Four bosons in a box with two barriers, in one dimension

Four bosons (ħ = m = 1) move in the continuum between hard walls at x = ±3, in the potential v(x) = χ[−1.25, −0.75] + χ[0.75, 1.25], where χ is 1 on its interval and 0 elsewhere. They have the softened dipolar repulsion w(r) = 1/(r² + 0.5625)^(3/2). E is the lowest level, and E′ the second level.

Bounds, including those on w, one-particle levels and Onsager's cost, are rounded outwards (lower ones down, upper ones up). Tabulated gaps come from the printed numbers.

The lowest one-particle levels are:
orbital | free wavenumber | energy to first order in v | certified at least
1 | (1/6)π | 0.137 + 0.249 | 0.361
2 | (1/3)π | 0.548 + 0.246 | 0.755
3 | (1/2)π | 1.234 + 0.017 | 1.249
4 | (2/3)π | 2.193 + 0.236 | 2.448
Dropping w gives E ≥ 4 × 0.361 = 1.444, and w ≥ w(6) ≥ 0.004 for each of six pairs raises that to 1.468.

Onsager: w is positive definite, so the four particles with countercharges 0.8, 0.8, 0.8 and 0.8 at −2, −0.5, 0.5 and 2 have energy ≥ 0, self-terms included. In place of their repulsion, v gains 0.8w(|x + 2|) + 0.8w(|x + 0.5|) + 0.8w(|x − 0.5|) + 0.8w(|x − 2|), at a cost of ½(4 + 0.8² + 0.8² + 0.8² + 0.8²)w(0) + 0.64w(1) + 1.28w(1.5) + 1.28w(2.5) + 0.64w(4) ≤ 8.456. The new levels give E ≥ 4 × 2.357 − 8.456 = 0.972, worse than dropping w.

A preliminary trial state gives E ≤ 4.38. Bazley's inequality w ≥ P[P(w + c)⁻¹P]⁻¹P − c holds for any projection P and shift c > 0. If P keeps the orbital products with energy under the cutoff 4.38 + 6c, all others stay at or above 4.38, and a finite matrix gives the bound. Projected singly, the pairs in the orbitals (1,1,1,1), even or odd under exchange, would trade means for harmonic means:
pair | number | ⟨w⟩ | 1/⟨1/(w + 0.3)⟩ − 0.3
(1,1) even | 6 | 0.781 | 0.369
First order is about 1.444 + 6 × 0.781 ≈ 6.130. The cutoff 6.18 keeps 33 states and gives 4.141. The best trial state's main configurations in the first eight orbitals have these uncertified weights.
orbitals | energy | in that matrix's lowest state | in the best trial state
(1,1,1,1) | 4 × 0.361 = 1.444 | 0.4245 | 0.4216
(1,1,1,3) | 3 × 0.361 + 1.249 = 2.332 | 0.2899 | 0.2715
(1,1,2,2) | 2 × 0.361 + 2 × 0.755 = 2.232 | 0.2152 | 0.2119
(1,3,3,3) | 0.361 + 3 × 1.249 = 4.108 | 0.0176 | 0.0221
(2,2,2,2) | 4 × 0.755 = 3.020 | 0.0182 | 0.0193
(1,2,3,4) | 0.361 + 0.755 + 1.249 + 2.448 = 4.813 | 0.0087 | 0.0119
(1,1,2,4) | 2 × 0.361 + 0.755 + 2.448 = 3.925 | 0.0105 | 0.0112
all others | – | 0.0154 | 0.0305

Rayleigh–Ritz gives upper bounds, and gaps are relative to w's effect, 2.92.
c | cutoff | states | lower | upper | gap | time
0.3 | 6.18 | 33 | 4.14 | 4.42 | 9.6% | 60 ms
1 | 10.38 | 93 | 4.330 | 4.377 | 1.6% | 80 ms
2 | 16.38 | 229 | 4.3596 | 4.3669 | 0.25% | 0.12 s
5 | 34.38 | 969 | 4.36537 | 4.36565 | 0.0096% | 0.96 s
So 4.36537 ≤ E ≤ 4.36565. Even without w, the enclosures of the orbital energies would leave a gap of 8.2×10⁻⁵. The trial state has ⟨Σw⟩ ≈ 2.22 and largest natural occupations 3.208, 0.552, 0.194, 0.036.

The same method encloses the other states.
state | bound without w | main orbitals and weight | lower | upper | minus E
second level | 1.838 | (1,2,2,2), 44% | 5.12316 | 5.12355 | [0.75751, 0.75818]
third level | 2.232 | (1,1,3,3), 29% | 5.80061 | 5.80110 | [1.43496, 1.43573]

Other repulsions give:
w | E | E′ − E
0.1/(r² + 0.5625)^(3/2) | [1.87635, 1.87654] | [0.42768, 0.42811]
0.25/(r² + 0.5625)^(3/2) | [2.41585, 2.41636] | [0.50235, 0.50345]
0.5/(r² + 0.5625)^(3/2) | [3.1528, 3.1540] | [0.6177, 0.6203]
1.5/(r² + 0.5625)^(3/2) | [5.4065, 5.4082] | [0.8467, 0.8515]